Ground-state bootstrap of a loop of three Josephson junctions

Superconducting islands 1 and 2 and the ground, 0, are joined by the junctions 1–0, 1–2 (area 0.5, flux phase π) and 2–0 (area 2). A junction of the default area, 1, has capacitance C and Josephson energy 1, in units of e²/2C. A further capacitance C joins each of 1–0 and 2–0. H = 4nᵀc⁻¹n + V, where c is the capacitance matrix in units of C, nⱼ = −i ∂/∂φⱼ counts Cooper pairs, with no cut-off, and
  V = −cos φ₁ − 2 cos φ₂ + 0.5 cos(φ₁ − φ₂).
Bound the ground energy E₀ on both sides.

Bounds, including derived ones, are rounded outwards (lower ones down, upper ones up). Gaps and growth factors come from the printed numbers.

Here c = [2.5, −0.5; −0.5, 3.5], so the charging energy is (28n₁² + 8n₁n₂ + 20n₂²)/17. The ground state is invariant under (φ₁, φ₂) → (−φ₁, −φ₂). For an angle θ, write i[H, θ] = 2κm with [θ, m] = i, and V′ = i[m, V]. The stationarity of m sin tθ is the recursion 2κt⟨m cos tθ m⟩ = ⟨V′ sin tθ⟩ − ½κt³⟨cos tθ⟩. For instance, at t = 1:
  θ = φ₁: κ = 28/17, m = (7n₁ + n₂)/7, V′ = (7 sin φ₁ + 2 sin φ₂ − 3 sin(φ₁ − φ₂))/7
    ⟨m cos θ m⟩ = (119 − 196⟨cos φ₁⟩ − 51⟨cos φ₂⟩ − 119⟨cos 2φ₁⟩ − 34⟨cos(φ₁ + φ₂)⟩ + 34⟨cos(φ₁ − φ₂)⟩ + 51⟨cos(2φ₁ − φ₂)⟩)/784
  θ = φ₁ − φ₂: κ = 40/17, m = 0.6n₁ − 0.4n₂, V′ = 0.6 sin φ₁ − 0.8 sin φ₂ − 0.5 sin(φ₁ − φ₂)
    ⟨m cos θ m⟩ = (−85 + 136⟨cos φ₁⟩ + 102⟨cos φ₂⟩ − 400⟨cos(φ₁ − φ₂)⟩ − 102⟨cos(2φ₁ − φ₂)⟩ − 136⟨cos(φ₁ − 2φ₂)⟩ + 85⟨cos(2φ₁ − 2φ₂)⟩)/1600
  θ = φ₂: κ = 20/17, m = 0.2n₁ + n₂, V′ = 0.2 sin φ₁ + 2 sin φ₂ + 0.4 sin(φ₁ − φ₂)
    ⟨m cos θ m⟩ = (170 − 34⟨cos φ₁⟩ − 100⟨cos φ₂⟩ − 17⟨cos(φ₁ + φ₂)⟩ + 17⟨cos(φ₁ − φ₂)⟩ − 170⟨cos 2φ₂⟩ + 34⟨cos(φ₁ − 2φ₂)⟩)/400

For a real periodic F, H is the local energy ε = (H exp F)/exp F plus a positive form in the operators ∂ⱼ − ∂ⱼF. Take
  F = 0.4 cos φ₁ + 0.8 cos φ₂ − 0.1 cos(φ₁ − φ₂)
  ∂₁F = −0.4 sin φ₁ + 0.1 sin(φ₁ − φ₂)
  ∂₂F = −0.8 sin φ₂ − 0.1 sin(φ₁ − φ₂)
  ε = (−442 − 226 cos φ₁ − 852 cos φ₂ + 112 cos 2φ₁ + 64 cos(φ₁ + φ₂) + 161 cos(φ₁ − φ₂) + 320 cos 2φ₂ − 48 cos(2φ₁ − φ₂) − 64 cos(φ₁ − 2φ₂) + 10 cos(2φ₁ − 2φ₂))/850
A sum of squares proves ε ≥ −1.35, so E₀ ≥ −1.35. With more harmonics,
  F = 0.42 cos φ₁ + 0.98 cos φ₂ − 0.01 cos 2φ₁ − 0.1 cos(φ₁ − φ₂) − 0.05 cos 2φ₂
  ε = (−15474 − 4296 cos φ₁ − 14290 cos φ₂ + 1687 cos 2φ₁ + 1798 cos(φ₁ + φ₂) + 3567 cos(φ₁ − φ₂) + 7005 cos 2φ₂ − 294 cos 3φ₁ − 98 cos(2φ₁ + φ₂) − 1162 cos(2φ₁ − φ₂) − 210 cos(φ₁ + 2φ₂) − 1750 cos(φ₁ − 2φ₂) − 2450 cos 3φ₂ + 7 cos 4φ₁ + 60 cos(3φ₁ − φ₂) + 10 cos(2φ₁ + 2φ₂) + 240 cos(2φ₁ − 2φ₂) + 200 cos(φ₁ − 3φ₂) + 125 cos 4φ₂)/21250
Now ε ≥ −1.215, so E₀ ≥ −1.215.

At level L, an operator O combines products of up to L of V's exponentials, and of up to L − 1 with one nⱼ. Every state has ⟨O†O⟩ ≥ 0, and the ground state is stationary and has ⟨O†[H, O]⟩ ≥ 0 too. The least and greatest ⟨H⟩ that they allow bound E₀, by exactly checked semidefinite duals. The gap is from the lower bound to the best trial energy, relative to the energy gained from V, −E₀ ≈ 1.13.

L | operators | lower, from ⟨O†O⟩ alone | lower | upper | gap | seconds
1 | 9 | −1.323 | −1.238 | none | 0.097 | 0.07
2 | 33 | −1.144 | −1.1292 | −0.672 | 0.0012 | 0.3
3 | 75 | −1.1307 | −1.1278842 | −0.884 | 2.1×10⁻⁶ | 4

Trial states give E₀ ≤ −1.1189 (a product state) and E₀ ≤ −1.1278818 (all |nⱼ| ≤ 15). The bootstrap's upper bound can't pass about −0.93, the ground energy with n shifted by (0.5, 0.5), whose commutators are the same. With constraints left out at level 2:

restriction | lower | distance from the best trial energy grows by
only multiples of one term's angle | −1.1301 | ×1.7
no product of two exponentials | −1.151 | ×18
no new operator uses φ₁ | −1.139 | ×8.4
no new operator uses φ₁ − φ₂ | −1.1325 | ×3.5
no new operator uses φ₂ | −1.162 | ×26

The constraints bound other means too. The last two columns are uncertified.

mean of | certified at level 2, with ⟨H⟩ ≤ the trial energy | an optimum of ⟨O†O⟩ ≥ 0 at level 1 | product state
cos φ₁ | [0.323, 0.355] | 0.45 | 0.35
cos(φ₁ − φ₂) | [0.180, 0.205] | 0.24 | 0.25
cos φ₂ | [0.694, 0.714] | 0.71 | 0.70
n₁² | [0.058, 0.070] | 0.070 | 0.065
n₁n₂ | [0.0083, 0.0104] | 0.012 | 0 within 10⁻⁴
n₂² | [0.338, 0.366] | 0.26 | 0.35

The mean of 0.5 cos(φ₁ − φ₂) is provably positive, so that term is frustrated. O = −sin φ₁ + 0.8 sin φ₂ − 0.2 sin(φ₁ − φ₂) has zero mean, ⟨O[H, O]⟩ ≤ 1.568 and ⟨O²⟩ ≥ 0.966, so E₁ − E₀ ≤ 1.624 (diagonalization gives 1.486). With a flux phase of 0 on junction 1–2 instead, level 2 and a trial state put E₀ in [−1.4882, −1.4855], lower by at least 0.357. With a flux phase of π/2 on junction 1–2 instead, level 2 and a trial state put E₀ in [−1.3276, −1.3255], lower by at least 0.197. Second-order perturbation theory gives −2.057, which is provably too low. The harmonic approximation min V + ½Σω, with min V ≈ −2.5 and ω ≈ 0.88, 2.21, gives −0.955, which is provably too high.